²²Na in the d5/2–s1/2–d3/2 shell model with pairing and quadrupole forces

²²Na is modelled as three protons and three neutrons outside an inert ¹⁶O core, in the finite basis of the orbits 0d5/2, 1s1/2 and 0d3/2 at ε = 0, 0.9 and 5.1 MeV. They interact only through isovector pairing of time-reversed states, with G = 0.8 MeV (so that a J = 0 pair in one orbit gains (j + ½)G), and the force −0.2 MeV·(r₁r₂/b²)² P₂(cos θ₁₂) between distinct nucleons, for oscillator orbitals of length b. Bound the ground-state energy E, the lowest of 6,116 levels.

Bounds are rounded outwards (lower ones down, upper ones up). Gaps come from the printed numbers.

Diagonal elements of the interaction V, in MeV:
d5/2–d5/2, J = 0…5: −2.96, −0.37, −0.06, 0.23, 0.28, −0.20
d5/2–s1/2, J = 2, 3: 0.08, −0.40 (T = 0) and −0.08, 0.40 (T = 1)
d5/2–d3/2, J = 1…4: −0.43, 0.15, 0.22, −0.20 (T = 0) and −0.35, −0.04, 0.40, −0.08 (T = 1)
s1/2–s1/2, J = 0, 1: −0.80, 0
s1/2–d3/2, J = 1, 2: −0.40, −0.08 (T = 0) and 0.40, 0.08 (T = 1)
d3/2–d3/2, J = 0…3: −2.09, −0.10, 0.29, −0.10
Between J = 0 pairs in d5/2, s1/2, d3/2, V ≈ [−2.96, −2.08, −2.13; −2.08, −0.80, −1.70; −2.13, −1.70, −2.09].

Average over all determinants of protons (d5/2)³, neutrons (d5/2)³. Pair counts times means of the unrounded V, isospin 0 then 1, are 5.25·(−0.080) + 9.75·(−0.048) for d5/2–d5/2. With Σε = 0, this centroid gives E ≤ −0.88.

H is the sum over 15 pairs of V + (ε₁ + ε₂)/5, whose lowest eigenvalues, with their (J, T), are at least −5.473 (0, 1), −0.859 (1, 0), −0.719 (3, 0) and −0.554 (2, 1). So E ≥ 15·(−5.473) ≥ −82.10. By Yang's bound one pair state holds at most 6·20/(2·24) = 5/2 pairs, so filling the multiplets gives E ≥ (15/2)·(−5.473) + (15/2)·(−0.859) ≥ −47.49.

Minimizing ⟨H⟩ over two-body density matrices that obey necessary conditions gives a lower bound. Coupled to good angular momentum, the matrix has 63 entries. D, Q and G require ⟨O†O⟩ ≥ 0 for O = aa, a†a† and a†a, and T1 and T2 require ⟨O†O + OO†⟩ ≥ 0 for a†a†a† and a†a†a, in blocks labelled by the rank and isospin of O. Where a row's optimum clearly violates a block not yet imposed, one is named.
conditions | blocks, largest size | E ≥ | gap | violated eigenvalue | time
D | 10, 5 | −82.09 | 624% | G(1, 0): −1.3 | 20 ms
DQ | 20, 5 | −82.09 | 624% | G(1, 0): −1.3 | 40 ms
DG | 22, 8 | −17.08 | 44% | T2(5/2, 1/2): −0.098 | 60 ms
DQG | 32, 8 | −17.08 | 44% | T2(5/2, 1/2): −0.098 | 80 ms
+T1 | 45, 22 | −17.08 | 44% | T2(5/2, 1/2): −0.098 | 0.2 s
+T2 | 60, 66 | −14.24 | 19% | – | 0.8 s
From above, Hartree–Fock (0.1 s) gives −5.18 and diagonalization (6,116 states, 0.2 s) gives −12.10. So −14.24 ≤ E ≤ −12.10 MeV, with the lower bound from the +T2 row, whose own certificate isn't printed. Gaps to that upper bound are shares of 11.22 MeV, the trial state's gain below the centroid.

In the trial state, the DQG certificate's squares make up its gap of 4.98 MeV (G 70%, D 30%). Of its 12 G blocks, these matter most. Listed, from unrounded values, are the lowest eigenvalue at the DQ optimum, the MeV lost if the block is dropped, its squares' value in the trial state, and the main transitions in its leading square.
block | eigenvalue | loss | value | transitions
(1, 0) | −1.30 | 5.2 | 0.10 | 47% d3/2→d3/2, 42% d5/2→d5/2, 9% d3/2→d5/2
(0, 1) | 0.40 | 4.6 | 1.53 | 44% d5/2→d5/2, 30% d3/2→d3/2, 26% s1/2→s1/2
(3, 0) | −1.23 | 2.5 | 0.32 | 41% s1/2→d5/2, 36% d5/2→s1/2, 11% d3/2→d5/2
(2, 0) | −1.23 | 1.3 | 0.21 | 71% d3/2→s1/2, 15% s1/2→d3/2, 9% d3/2→d5/2
(5, 0) | −1.17 | 0.82 | 0.10 | 100% d5/2→d5/2
(1, 1) | −0.22 | 0.52 | 0.73 | 63% d3/2→d5/2, 16% d5/2→d5/2, 12% s1/2→s1/2
(4, 0) | −0.83 | 0.12 | 0.06 | 86% d3/2→d5/2, 14% d5/2→d3/2
(3, 1) | −0.21 | 0.033 | 0.42 | 30% d3/2→d5/2, 27% s1/2→d5/2, 22% d5/2→s1/2

The orbits' occupations (uncertified), and the number of pairs in the fullest J = 0 isotriplet, with I the total spin:
optimum | d5/2 | s1/2 | d3/2 | pairs | ⟨I²⟩
DQ | 3.50 | 1.30 | 1.19 | 15.00 | −144.4
DQG | 4.31 | 1.25 | 0.45 | 2.98 | 0.0
+T1 | 4.31 | 1.25 | 0.45 | 2.98 | 0.0
+T2 | 4.73 | 0.93 | 0.34 | 2.79 | 0.3
Hartree–Fock | 5.03 | 0.86 | 0.11 | 0.86 | 14.5
diagonalization | 4.66 | 1.03 | 0.31 | 2.62 | 0

Neighbouring nuclei, with the same H, have these two lower bounds and upper bound:
nucleus | DQG | +T2, proton number fixed exactly | E ≤
²⁰Na | −10.35 | −7.69 | −5.90
²¹Na | −14.28 | −12.04 | −9.03
²²Na | −17.08 | −14.08 | −12.10
²³Na | −18.58 | −14.46 | −11.35
²⁴Na | −19.17 | −13.95 | −10.20
For ²²Na itself, fixing the proton number sharpens the result to E ≥ −14.08 MeV. Removing a neutron from ²²Na changes E by 0.06 to 5.05 MeV. E(²¹Na) + E(²³Na) − 2E(²²Na) is between −2.30 and 7.78, which leaves its sign open.